A Schur complement for Rydberg atoms with blockade on an open chain of five sites

The bonds ⟨ij⟩ are 1–2, 2–3, 3–4, 4–5. Each atom is 0 or 1 (excited, at energy δ), and bonded atoms are never both excited. Each allowed flip has amplitude −g. Enclose the lowest eigenvalue E₀ for
  (a) g = 3 on site 3, 2 on sites 1, 5 and 1 elsewhere; δ = −1 on sites 2, 4 and −4 elsewhere
  (b) g = 1; δ = −1
  (c) g = 1; δ = −2

Bounds, including intermediate ones, are rounded outwards (lower ones down, upper ones up). Percentages come from the rounded numbers as printed.

(a) No off-diagonal element is positive, so by Perron–Frobenius some ground state is nonnegative and has every symmetry. Up to the site permutation (1 5)(2 4), the amplitudes (with their weights) are ψ₁ on 00000 (1), ψ₂ on 10000 (2), ψ₃ on 01000 (2), ψ₄ on 00100 (1), ψ₅ on 10100 (2), ψ₆ on 10010 (2), ψ₇ on 10001 (1), ψ₈ on 01010 (1), ψ₉ on 10101 (1). The weight w counts the configurations that share an amplitude. H is symmetric for the squared norm Σ wψ², and ⟨H⟩ = Σ wψ(Hψ)/Σ wψ². On the amplitudes, H acts as
  (Hψ)₁ = −4ψ₂ − 2ψ₃ − 3ψ₄
  (Hψ)₂ = −2ψ₁ − 4ψ₂ − 3ψ₅ − ψ₆ − 2ψ₇
  (Hψ)₃ = −ψ₁ − ψ₃ − 2ψ₆ − ψ₈
  (Hψ)₄ = −3ψ₁ − 4ψ₄ − 4ψ₅
  (Hψ)₅ = −3ψ₂ − 2ψ₄ − 8ψ₅ − 2ψ₉
  (Hψ)₆ = −ψ₂ − 2ψ₃ − 5ψ₆
  (Hψ)₇ = −4ψ₂ − 8ψ₇ − 3ψ₉
  (Hψ)₈ = −2ψ₃ − 2ψ₈
  (Hψ)₉ = −4ψ₅ − 3ψ₇ − 12ψ₉

Single out ψ₉, which has the lowest diagonal entry. Call its index a, and write Hₐₖ for the coefficient of ψₖ in (Hψ)ₐ. The block Q of the other amplitudes has no positive off-diagonal element. So for any positive vector u, it exceeds the diagonal matrix of the ratios dₖ = (Qu)ₖ/uₖ by a sum of squares. Eliminating those amplitudes then proves H ≥ E, if E is below every dₖ and Σₖ HₐₖHₖₐ/(dₖ − E) ≤ Hₐₐ − E. With u = (1, …, 1) the ratios are −9, −12, −5, −11, −13, −8, −12, −4, and E = −16.47 passes:
  8/(−13 + 16.47) + 9/(−12 + 16.47) ≤ 4.3189 ≤ −12 + 16.47 = 4.47.

With u = (2, 3, 1, 3, 5, 1, 6, 1) the ratios are −23/2, −44/3, −6, −38/3, −11, −10, −10, −4, and E = −15.45 passes:
  8/(−11 + 15.45) + 9/(−10 + 15.45) ≤ 3.4492 ≤ −12 + 15.45 = 3.45.

For an upper bound, ψ = (2, 5, 0, 4, 9, 1, 12, 0, 22) has Hψ = (−32, −76, −4, −58, −139, −10, −182, 0, −336) and ⟨H⟩ = (−64 − 760 − 232 − 2502 − 20 − 2184 − 7392)/(4 + 50 + 16 + 162 + 2 + 144 + 484) = −6577/431 ≤ −15.2598. Second-order perturbation theory, Hₐₐ − Σₖ HₐₖHₖₐ/(Hₖₖ − Hₐₐ), gives −12 − 2 − 9/4 = −16.25, provably too low.

Hence −15.45 ≤ E₀ ≤ −15.2598, a gap of 5.8% of the trial energy's depth below the best unsymmetrized configuration (at −12). Numerically (uncertified) E₀ ≈ −15.2694, so the lower bound has 95% of the slack.

(b) Now
  (Hψ)₁ = −2ψ₂ − 2ψ₃ − ψ₄
  (Hψ)₂ = −ψ₁ − ψ₂ − ψ₅ − ψ₆ − ψ₇
  (Hψ)₃ = −ψ₁ − ψ₃ − ψ₆ − ψ₈
  (Hψ)₄ = −ψ₁ − ψ₄ − 2ψ₅
  (Hψ)₅ = −ψ₂ − ψ₄ − 2ψ₅ − ψ₉
  (Hψ)₆ = −ψ₂ − ψ₃ − 2ψ₆
  (Hψ)₇ = −2ψ₂ − 2ψ₇ − ψ₉
  (Hψ)₈ = −2ψ₃ − 2ψ₈
  (Hψ)₉ = −2ψ₅ − ψ₇ − 3ψ₉

Single out ψ₉. With u = (15, 20, 8, 17, 26, 10, 27, 6) the ratios are −73/15, −49/10, −39/8, −84/17, −89/26, −24/5, −94/27, −14/3, and E = −4.97 passes:
  2/(−89/26 + 4.97) + 1/(−94/27 + 4.97) ≤ 1.9647 ≤ −3 + 4.97 = 1.97.

For an upper bound, ψ = (6, 8, 3, 7, 11, 4, 11, 2, 17) has Hψ = (−29, −40, −15, −35, −54, −19, −55, −10, −84) and ⟨H⟩ = (−174 − 640 − 90 − 245 − 1188 − 152 − 605 − 20 − 1428)/(36 + 128 + 18 + 49 + 242 + 32 + 121 + 4 + 289) = −4542/919 ≤ −4.9423. Second-order perturbation theory gives −3 − 2 − 1 = −6, provably too low.

Hence −4.97 ≤ E₀ ≤ −4.9423, a gap of 1.4% of the trial energy's depth below the best unsymmetrized configuration (at −3). Numerically E₀ ≈ −4.9432, so the lower bound has 97% of the slack.

(c) Now
  (Hψ)₁ = −2ψ₂ − 2ψ₃ − ψ₄
  (Hψ)₂ = −ψ₁ − 2ψ₂ − ψ₅ − ψ₆ − ψ₇
  (Hψ)₃ = −ψ₁ − 2ψ₃ − ψ₆ − ψ₈
  (Hψ)₄ = −ψ₁ − 2ψ₄ − 2ψ₅
  (Hψ)₅ = −ψ₂ − ψ₄ − 4ψ₅ − ψ₉
  (Hψ)₆ = −ψ₂ − ψ₃ − 4ψ₆
  (Hψ)₇ = −2ψ₂ − 4ψ₇ − ψ₉
  (Hψ)₈ = −2ψ₃ − 4ψ₈
  (Hψ)₉ = −2ψ₅ − ψ₇ − 6ψ₉

Single out ψ₉. With u = (1, …, 1) the ratios are −5, −6, −5, −5, −6, −6, −6, −6, and E = −7.74 passes:
  2/(−6 + 7.74) + 1/(−6 + 7.74) ≤ 1.7242 ≤ −6 + 7.74 = 1.74.

With u = (2, 3, 1, 3, 5, 2, 5, 1) the ratios are −11/2, −20/3, −7, −6, −26/5, −6, −26/5, −6, and E = −7.38 passes:
  2/(−26/5 + 7.38) + 1/(−26/5 + 7.38) ≤ 1.3762 ≤ −6 + 7.38 = 1.38.

For an upper bound, ψ = (2, 5, 1, 4, 11, 2, 11, 1, 26) has Hψ = (−16, −36, −7, −32, −79, −14, −80, −6, −189) and ⟨H⟩ = (−32 − 360 − 14 − 128 − 1738 − 56 − 880 − 6 − 4914)/(4 + 50 + 2 + 16 + 242 + 8 + 121 + 1 + 676) = −254/35 ≤ −7.2571. Second-order perturbation theory gives −6 − 1 − 1/2 = −7.5, provably too low.

Hence −7.38 ≤ E₀ ≤ −7.2571, a gap of 9.8% of the trial energy's depth below the best unsymmetrized configuration (at −6). Numerically E₀ ≈ −7.2599, so the lower bound has 98% of the slack.